Barta's bound for the XXZ model on a ring of 17 with third-neighbour bonds

For 17 spins 1/2, H = Σ (−SᵢˣSⱼˣ − SᵢʸSⱼʸ + 2 SᵢᶻSⱼᶻ) over 34 bonds: the path 1–2–…–17, 1–4, 1–15, 1–17, 2–5, 2–16, 3–6, 3–17, 4–7, 5–8, 6–9, 7–10, 8–11, 9–12, 10–13, 11–14, 12–15, 13–16, 14–17. Bound the lowest energy E with total Sᶻ = 1/2, and the step from E to the lowest energy with Sᶻ = 3/2.

Bounds are rounded outwards (lower ones down, upper ones up) unless marked “about”, and the stars' minima are rounded down. Errors and the step's range come from the printed bounds.

Every exchange element is −1/2, though the graph has odd loops, so E ≥ min Hψ/ψ for any ψ > 0 on the 24,310 configurations with 8 spins down. If a counts antiparallel bonds, ψ = 1 has Hψ/ψ = 17 − 1.5a. As a is at most 30 and averages 34×2×8×9/(17×16) = 18, −28 ≤ E ≤ −10.000.

Take ψ = tᵃ with t = 1.38. Exchanging an antiparallel bond's spins adds −½t^(the change in a) to the diagonal energy. The worst configuration at each a:
a | configurations | down spins of the worst | Hψ/ψ
30 | 17 | {1,3,5,7,9,11,13,15} | −13 − ½(2 + 4t⁻² + 6t⁻⁴ + 18t⁻⁶) ≥ −17.181
28 | 34 | {1,2,4,6,8,10,12,14} | −11 − ½(2t² + 1 + 3t⁻² + 9t⁻⁴ + 13t⁻⁶) ≥ −16.374
26 | 170 | {1,2,5,7,9,11,13,15} | −9 − ½(2t⁴ + 2 + 4t⁻² + 8t⁻⁴ + 10t⁻⁶) ≥ −16.504
24 | 680 | {1,2,4,6,8,10,12,15} | −7 − ½(t⁶ + t⁴ + t² + 2 + 4t⁻² + 7t⁻⁴ + 8t⁻⁶) ≥ −16.814
22 | 1938 | {1,2,4,5,8,10,12,14} | −5 − ½(t⁶ + t⁴ + 3t² + 2 + 3t⁻² + 9t⁻⁴ + 3t⁻⁶) ≥ −16.369
20 | 5100 | {1,2,4,6,8,11,12,15} | −3 − ½(t⁶ + 2t⁴ + 3t² + 2 + 5t⁻² + 6t⁻⁴ + t⁻⁶) ≥ −16.150
18 | 7820 | {1,2,4,6,8,9,12,15} | −1 − ½(2t⁶ + 2t⁴ + 2t² + 2 + 6t⁻² + 4t⁻⁴) ≥ −16.565
16 | 5882 | {1,2,4,5,8,11,12,14} | 1 − ½(2t⁶ + t⁴ + 6t² + 5 + 2t⁻²) ≥ −16.459
14 | 2057 | {1,2,4,5,8,11,12,15} | 3 − ½(2t⁶ + 2t⁴ + 10t²) ≥ −17.056
12 | 493 | {1,2,4,5,7,8,10,11} | 5 − ½(10t⁴ + 2t²) ≥ −15.039
10 | 102 | {1…6,8,9} | 7 − ½(t⁶ + 5t⁴ + 3t² + 1) ≥ −8.877
8 | 17 | {1…8} | 9 − ½(2t⁶ + 4t⁴ + 2t²) ≥ −7.065
So E ≥ −17.181. Raising t worsens the row a = 14, and lowering it a = 30. Numerically, those values of a hold 0.0045% and 54% of the true state's weight.

For comparison, a star of d bonds with Sᶻ = m has its lowest level at −Δ/4 − ½√((d+1)²/4 + (Δ² − 1)m²) if |m| ≤ (d − 1)/2, where Δ = 2 is the zz coupling. Its polarized states, at Δd/4, lie higher. H is half the sum of the stars of 4 bonds around every site, with the minima −0.5 − ½√(2.5² + 3×1.5²), so E ≥ ½(−17×2.303) = −19.5755.

The eigenvector certifies −16.19742 ≤ E ≤ −16.19741. Barta's and Rayleigh's bounds, each optimized, with parameters counted after symmetry and errors relative to that upper end:
  tᵃ (1 parameter): −17.162 (6.0%) and −15.834 (2.2%)
  a factor per bond and site (2 parameters): −17.035 (5.2%) and −15.835 (2.2%)
  + pairs at distance 2 (5 parameters, 0.1 s): −16.846 (4.0%) and −15.942 (1.6%)
  + all pairs (7 parameters, 0.1 s): −16.718 (3.2%) and −15.993 (1.3%)
Rayleigh's best t is about 1.552, and at its unrounded value Barta's bound is about −28.8.

With 7 spins down, such functions give [−14.932, −13.843]. So by them alone the step lies between −14.932 + 15.993 = 1.061 and −13.843 + 16.718 = 2.875. That sector's eigenvector certifies [−14.07507, −14.07506], and the two eigenvectors narrow the difference to [2.12234, 2.12236].